Replacing the long-range repulsion in an acyclic C₇H₉ cation by a short-range lower bound

The neutral parent is C₇H₉, with the SMILES [CH2]C(C=C)=CC=C. Its seven carbons, numbered in that order, have one π orbital each, and the six bonds are 1–2–3–4, 5–6–7 and 2–5. The Hamiltonian is H = −t Σ hᵢⱼ + U Σ nᵢ↑nᵢ↓ + Σ Vᵢⱼ(nᵢ − 1)(nⱼ − 1), where hᵢⱼ = Σσ (c†ᵢσ cⱼσ + h.c.) hops along a bond. Here t = 2.4 eV and U = 8 eV. The geometry is idealized as flat, with bonds of 1.4 Å and 120° angles; 5–2–3–4, 3–2–5–6 and 2–5–6–7 are trans. The last sum has each pair of atoms once. At r Å apart, Vᵢⱼ is the screened form U/(2√(1 + 0.6117r²)) rounded to 0.01 eV, which at the shortest distances gives 2.70 eV at 1.40 Å, 1.87 eV at 2.42 Å and 1.66 eV at 2.80 Å.

E₀ is the lowest energy of this finite Pariser–Parr–Pople model with six π electrons. How much of the repulsion can a short-range model keep, while staying below it as an operator?

Bounds are rounded outwards (lower ones down, upper ones up), and the uniform repulsion W is rounded down. Errors come from the printed numbers.

Up to one-body terms the repulsion is ½Σᵢⱼ Vᵢⱼnᵢnⱼ, with Vᵢᵢ = U. Its rows are:
atom 1: 8.00, 2.70, 1.87, 1.66, 1.87, 1.66, 1.16
atom 2: 2.70, 8.00, 2.70, 1.87, 2.70, 1.87, 1.31
atom 3: 1.87, 2.70, 8.00, 2.70, 1.87, 1.31, 1.02
atom 4: 1.66, 1.87, 2.70, 8.00, 1.31, 1.02, 0.82
atom 5: 1.87, 2.70, 1.87, 1.31, 8.00, 2.70, 1.87
atom 6: 1.66, 1.87, 1.31, 1.02, 2.70, 8.00, 2.70
atom 7: 1.16, 1.31, 1.02, 0.82, 1.87, 2.70, 8.00

Put xᵢ = nᵢ − ρᵢ, with ρ = (0.77, 0.91, 1, 0.93, 0.71, 0.92, 0.76) rounded from the density of H's numerical ground state, so that Σxᵢ = 0; all eigenvalues below are on such neutral vectors. If V − W is positive semidefinite on them, dropping ½x·(V − W)x can only lower the energy. This is Onsager's argument, and it leaves the repulsion W and a one-body potential. The simpler model's ground state, tried in the full H, also gives an upper bound. A uniform on-site W can be as large as V's least eigenvalue, 4.717 eV, whose charge pattern is (0.30, −0.69, 0.39, −0.20, 0.41, −0.26, 0.05). With W = 4.71 eV, the dropped term's mean in H's numerical ground state is spread over V's eigenvectors as follows.

eigenvalue v | ⟨x²⟩ along it | ½(v − 4.71)⟨x²⟩
4.717 | 0.5980 | 0.002
4.981 | 0.5424 | 0.073
5.388 | 0.4831 | 0.164
6.049 | 0.3579 | 0.240
6.835 | 0.1955 | 0.208
8.976 | 0.1056 | 0.225

A small semidefinite program then chooses, for each of three ranges, a W that is positive semidefinite on neutral vectors and makes that mean nearly least, and V − W ⪰ 0 is checked exactly after rounding. The table has each entry where some W isn't 0.

atom or pair | V | W on-site | W up to one bond | W up to two bonds
1 | 8.00 | 5.77 | 6.48 | 5.70
2 | 8.00 | 3.85 | 5.90 | 5.50
3 | 8.00 | 4.90 | 5.04 | 6.14
4 | 8.00 | 5.23 | 5.39 | 6.46
5 | 8.00 | 5.45 | 5.03 | 6.56
6 | 8.00 | 4.24 | 5.35 | 6.96
7 | 8.00 | 6.15 | 6.78 | 7.79
1–2 | 2.70 | 0 | 0.95 | 0.32
2–3 | 2.70 | 0 | 0.48 | 0.59
2–5 | 2.70 | 0 | 0.48 | 0.74
3–4 | 2.70 | 0 | 0.09 | 1.03
5–6 | 2.70 | 0 | 0.05 | 1.48
6–7 | 2.70 | 0 | 0.86 | 2.18
1–3 | 1.87 | 0 | 0 | −0.08
1–5 | 1.87 | 0 | 0 | 0.02
2–4 | 1.87 | 0 | 0 | 0.02
2–6 | 1.87 | 0 | 0 | 0.12
3–5 | 1.87 | 0 | 0 | 0.30
5–7 | 1.87 | 0 | 0 | 1.10

Each interacting model's energy is certified by Cholesky factorization in every spin sector, in about 0.2 s. The best determinant found, which breaks spin symmetry with |n↑ − n↓| up to 0.64, gives −12.161 eV, which is 1.420 eV above the last row's upper bound. Errors are measured from that bound, as shares of this correlation energy.

W | largest eigenvalue of V − W | dropped term's mean in H's state | Σ⟨nᵢ↑nᵢ↓⟩ in the simpler model | E₀ ≥ | E₀ ≤ | lower bound's error
none (Hartree) | 8.98 | 6.287 | 1.30 | −21.308 | −11.755 | 544%
uniform on-site | 4.27 | 0.912 | 0.80 | −14.541 | −13.528 | 68%
on-site | 3.93 | 0.576 | 0.77 | −14.190 | −13.546 | 43%
up to one bond | 2.99 | 0.257 | 0.76 | −13.851 | −13.568 | 19%
up to two bonds | 0.46 | 0.057 | 0.75 | −13.640 | −13.581 | 4.2%
all of V | 0.00 | 0.000 | 0.75 | −13.582 | −13.581 | –

Cutting V off in the fluctuations x, while keeping the one-body potential, isn't safe. Taking U alone or U and the bonds' Vᵢⱼ as W leaves least eigenvalues of −3.28 and −3.38 eV in V − W, and gives energies of about −11.017 and −13.356 eV, both above E₀.